Bounds on ground-state correlations in the t–J model on the lattice of corner-sharing octahedra at n = 8/9

Spin-½ electrons move on an infinite three-dimensional lattice with sites A, B and C in each cell, and the operators c are projected so that no site is doubly occupied. Each cell's bonds, with the far end's cell offset in brackets, are A–B, A–C, B–C, A–B(1,0,0), A–C(1,0,0), B–A(0,1,0), B–C(0,1,0), C–A(0,0,1), C–B(0,0,1), A–C(1,0,−1), A–B(1,−1,0), B–C(0,1,−1). Each site has eight bonds.

  H = Σ_bonds [−t T_ij + J(S_i·S_j − (1/4) n_i n_j)],

with T_ij = Σ_σ (c†_iσ c_jσ + h.c.), n_i = n_i↑ + n_i↓ and S_i the spin at i. Here t = −1 and J = 2. There are n = 8/9 electrons per site, or 8/3 per cell, and e is the ground-state energy per site. What can be proved about ⟨n(A000) n(B100)⟩ and ⟨T(A000,B100)⟩ and about other local means, in any ground state averaged over the translations and point symmetries of H? Sites are named by position, so B100 is site B of cell (1,0,0).

Bounds and proved ranges are rounded outwards (lower ends down, upper ends up), and a tiny safety margin can shift even round values. Percentages come from the printed numbers.

Averaging also over spin rotations changes none of the means bounded here. The state's expectation values (moments) have the given density, and obey four more kinds of constraint. Minimizing and maximizing a mean over all symmetric moments that do so is a semidefinite program, whose dual certifies the range.

Positivity: ⟨O†O⟩ ≥ 0 for every O on one bond, and for all linear combinations of the following. Operators are taken from windows: those of radius 0 to 2, counted in bonds, around the sites A011 B101 C110 A111 B111 C111 hold 6, 30 and 84 sites. The largest supplies c_i. That of radius 0 supplies S_i; n_i; c†_i c_j; c_i c_j; ñ_i c_j; S_i c_j; S_i S_j; S_i c_l; ñ_i c_l. Here a pair i, j is a bond; l is two bonds from i; ñ_i = n_i − 2/3. Adjoints and all spin components are included. Positivity is also imposed for all O on the sites A011 B101 C110 A111 B111. These involve 260 moments and give e ≥ −3.658.

Energy: a ground state lies below every trial state. Uncorrelated sites, filled at random, have energy −128/81. A Fermi sea with one fixed spin direction on each site in a doubled cell (a net spin of 0.03 per site, densities that differ by up to 0.33 on equivalent sites) gives e ≤ −2.638. Separate rods holding 9/16 of the bonds, in matrix-product states of bond dimension 120, give e ≤ −2.701. Large domains of trial states with densities 0 and 1 give e ≤ −2.709. So the moments' energy is held below −2.709.

Stationarity: ⟨[H, O]⟩ = 0 for every number-conserving O. A search among O of low degree gave no independent equations with no new moments.

Stability: the state is a ground state of H − μN for some chemical potential μ, so ⟨O†[H − μN, O]⟩ ≥ 0. This is imposed for linear combinations of one-site operators from the window of radius 0. Since μ is unknown, they have to conserve N. For Hermitian O it is the sum rule ⟨[O, [H, O]]⟩ ≥ 0:
  O = n(A000) gives −8⟨T(A000,B000)⟩ ≥ 0;
  O = Sᶻ(A000) gives −2⟨T(A000,B000)⟩ − (32/3)⟨S(A000)·S(B000)⟩ ≥ 0.

The table has the proved ranges as constraints are added, and then as some are weakened again.
constraints | ⟨n(A000) n(B100)⟩ | ⟨T(A000,B100)⟩ | seconds
single bonds and energy | 0.777 to 0.889 | −0.223 to 0.223 | <0.1
positivity and energy | 0.777 to 0.889 | −0.199 to 0.134 | 5
+ stationarity | 0.777 to 0.889 | −0.199 to 0.134 | 5
+ stability | 0.777 to 0.889 | −0.199 to 0.001 | 4
all four, with the mean-field ceiling −2.638 | 0.777 to 0.889 | −0.201 to 0.001 | 4
no energy ceiling | 0.777 to 0.889 | −0.209 to 0.001 | 4
no energy ceiling and no stability | 0.777 to 0.889 | −0.209 to 0.167 | 5
For ⟨n(A000) n(B100)⟩, none of these changes makes a difference. For ⟨T(A000,B100)⟩, stationarity leaves the range as it is, and stability then narrows it by 40%. The ceiling adds little. Without it stability cuts 44% of the range.

With all constraints, the proved ranges are these, beside uncertified values.
mean | bonds apart | proved range | best trial state | mean field
⟨T(A000,B100)⟩ | 1 | −0.199 to 0.001 | 0.000 | −0.062
⟨T(A000,A100)⟩ | 2 | −0.223 to 0.223 | 0.000 | −0.054
⟨S(A000)·S(B100)⟩ | 1 | −0.223 to −0.044 | −0.116 | −0.101
⟨S(A000)·S(A100)⟩ | 2 | −0.377 to 0.223 | 0.079 | 0.203
⟨n(A000) n(B100)⟩ | 1 | 0.777 to 0.889 | 0.889 | 0.790
⟨n(A000) n(A100)⟩ | 2 | 0.777 to 0.889 | 0.889 | 0.813

The sign of the spin correlation is antiferromagnetic for ⟨S(A000)·S(B100)⟩, and left open for ⟨S(A000)·S(A100)⟩. The ranges exclude none of the mean-field values. The energy itself is known to 84% of the 1.129 gained over the uncorrelated sites: −3.658 ≤ e ≤ −2.709.